Bosons with three-body repulsion on the two-leg ladder at filling 2

Each site of the infinite two-leg ladder holds any number of bosons, n = b†b. A site has 2 leg bonds and 1 rung bond.
H = −Σ_leg K_ij − 2 Σ_rung K_ij + Σ u_i, with K_ij = b_i†b_j + h.c. and u = −(5/2)n(n − 1) + (16/3)n(n − 1)(n − 2).
Bound e, the lowest energy per site at mean density ⟨n⟩ = 2.

Bounds and percentage ranges are rounded outwards (lower ends down, upper ends up). Gaps and other percentages come from the printed numbers.

Anderson's bound writes H as a sum of overlapping cluster Hamiltonians h, each at least its lowest level. Single bonds need no chemical potential here. Each h conserves N = Σ n, so small N can be diagonalized (levels at or near the minimum are rounded down, to certified floors). For the tail of large N, h is bounded by a sum of one-site floors, since ±K_ij ≤ n_i + n_j.
A leg bond has h = −K₁₂ + ¼(u₁ + u₂). On |2, 2⟩, |3, 1⟩, |4, 0⟩ (symmetrized) it is [−5/2, −2√3, 0; −2√3, 17/4, −2; 0, −2, 49/2]. For N = 0…4 the lowest levels are 0, −1, −2.72, −3.631, −3.9829. For whole n the floor is (4/3)n³ − 4.625n² + (55/24)n ≥ 5n − 13.75 on each end, so h ≥ 5N − 27.5, which is at least −2.5 from N = 5 on.
A rung bond has 2 times the h of a leg bond.
So e ≥ −3.9829 + 1/2 × (−7.9658) ≥ −7.966.

For the star of bonds around a site, let h be 0.7u − 5.12n at the centre, plus the mean of 0.11u − 0.38n − K over its 2 leg neighbours, plus 0.19u − 1.09n − K for its rung neighbour. For N = 0…11 the lowest levels are 0, −5.445, −14.118, −15.813, −18, −18.559, −19.182, −19.658, −20.0044, −19.454, −18.287, −15.804. For whole n the floor is (56/15)n³ − 12.95n² + (629/300)n ≥ 3.8n − 25.34 on the centre, (22/75)n³ − 1.0175n² + (41/1200)n ≥ 3.8n − 12.57 on each of 2 tips and (76/75)n³ − 3.515n² + (247/600)n ≥ 3.8n − 14.44 on one tip, so h ≥ 3.8N − 64.92, which is at least −19.32 from N = 12 on. The stars add up to H with u replaced by u − 6.59n, so e ≥ 13.18 − 20.0044 ≥ −6.825.

Trial states bound e from above. The best Gutzwiller product of one-site states that was found has probabilities P(0), P(1), … ≈ 0.002, 0.089, 0.815, 0.093, 0.001, <0.001, … with |⟨b⟩| = 0.89. From its unrounded amplitudes, on-site energy −2.4508 and hopping −3.1366 give e ≤ −5.587. Products of clusters of 2 sites, holding all the rung bonds, give −5.984. A pair gas starts from n = 2 everywhere, with energy −5. Exciting a bond to (|3, 1⟩ + |1, 3⟩)/√2 costs Δ = 27, with matrix element τ = 2√3 and 4√3 on leg and rung bonds. Let ψ be the square root of a distribution that excites disjoint bonds with weight y² each, y = 0.11 and 0.23. As ψ ≥ 0 and no off-diagonal element of H is positive, other hops can be dropped, and a bond that is excited with probability w adds at most w(Δ − 2τ/y). The monomer–dimer recursion gives w ≥ 0.01059 and 0.04813. With 1 and 1/2 bonds per site that adds at most −1.181, so e ≤ −6.181. Matrix-product states of bond dimension 2, 4, 8 and 12 give −6.018, −6.384, −6.449 and −6.453.

In the table, a cluster's bonds first have equal weights within a class, each with its share of its ends. Then each u, n and bond gets its own weight. The chemical potential is optimized for every entry. Sectors up to the listed N are certified one by one, on symmetric states, which hold the lowest level by Perron–Frobenius. A double star is a bond and every bond that touches it. 'With all neighbours' adds every adjacent site, and all bonds among them. Gaps from the reweighted bounds to −6.453 are relative to T = 3.11, the size of the hopping energy in the matrix-product state.
clusters | sites | N ≤ | states in the largest sector | e ≥ (equal) | e ≥ (reweighted) | gap | seconds
bonds | 2, 2 | 24 | 13 | −7.966 | −7.966 | 49% | 0.1
stars | 4 | 12 | 252 | −6.950 | −6.825 | 12% | 0.3
4-rings | 4 | 12 | 119 | −6.921 | −6.921 | 15% | 0.06
double stars | 6, 6 | 21 | 32890 | −6.800 | −6.625 | 5.5% | 50
two 4-rings on one bond | 6 | 17 | 6666 | −6.687 | −6.599 | 4.7% | 3
bonds with all neighbours | 6, 6 | 17 | 13167 | −6.709 | −6.599 | 4.7% | 11

Once averaged over the lattice's symmetries, a state has the same ⟨n⟩, ⟨u⟩ and ⟨K⟩ throughout each class, and reweighting exploits that. The optimum of the equally weighted two 4-rings on one bond has these uncertified averages:
part | averages | its best share of the class's u or K
α: 4 sites of degree 2 | ⟨n⟩ = 2.00, ⟨u⟩ = −3.17 | 0.23
β: 2 sites of degree 3 | ⟨n⟩ = 2.00, ⟨u⟩ = −3.05 | 0.77
4 leg bonds α–β | ⟨K⟩ = 1.62 | 1.00
2 rung bonds α–α | ⟨K⟩ = 2.02 | 0.18
1 rung bond β–β | ⟨K⟩ = 1.79 | 0.82
After reweighting, ⟨u⟩ = −3.07 on sites, ⟨K⟩ = 1.57 on leg bonds and ⟨K⟩ = 1.96 on rung bonds. Leaving the weights of n, of u or of the bonds unoptimized gives −6.648, −6.681 or −6.686. With all weights free, also making equivalent sites agree on every P(n) up to n = 5 gives −6.598. At the reweighted optimum (−6.599) the 6-site cluster has N = 12, and P(n) ≈ 0.001, 0.069, 0.860, 0.070, <0.001, … on a site of degree 3, against 0.001, 0.059, 0.880, 0.060, <0.001, … in the matrix-product state. Thus −6.598 ≤ e ≤ −6.453, and the Gutzwiller bound is too high by 27% to 33% of T.

With the hopping scaled by s, using reweighted two 4-rings on one bond:
s | e ≥ | Gutzwiller e ≤ | its largest |⟨b⟩|
1/4 | −5.086 | −5.000 | 0
1/2 | −5.356 | −5.000 | 0
3/4 | −5.848 | −5.035 | 0.50
5/4 | −7.601 | −6.517 | 1.02
3/2 | −8.802 | −7.652 | 1.10
2 | −11.574 | −10.270 | 1.18
As e is concave in s, the true hopping energy at s = 1 is at least (−7.601 + 6.453)/0.25 = −4.592 and at most (−6.453 + 5.848)/0.25 = −2.42.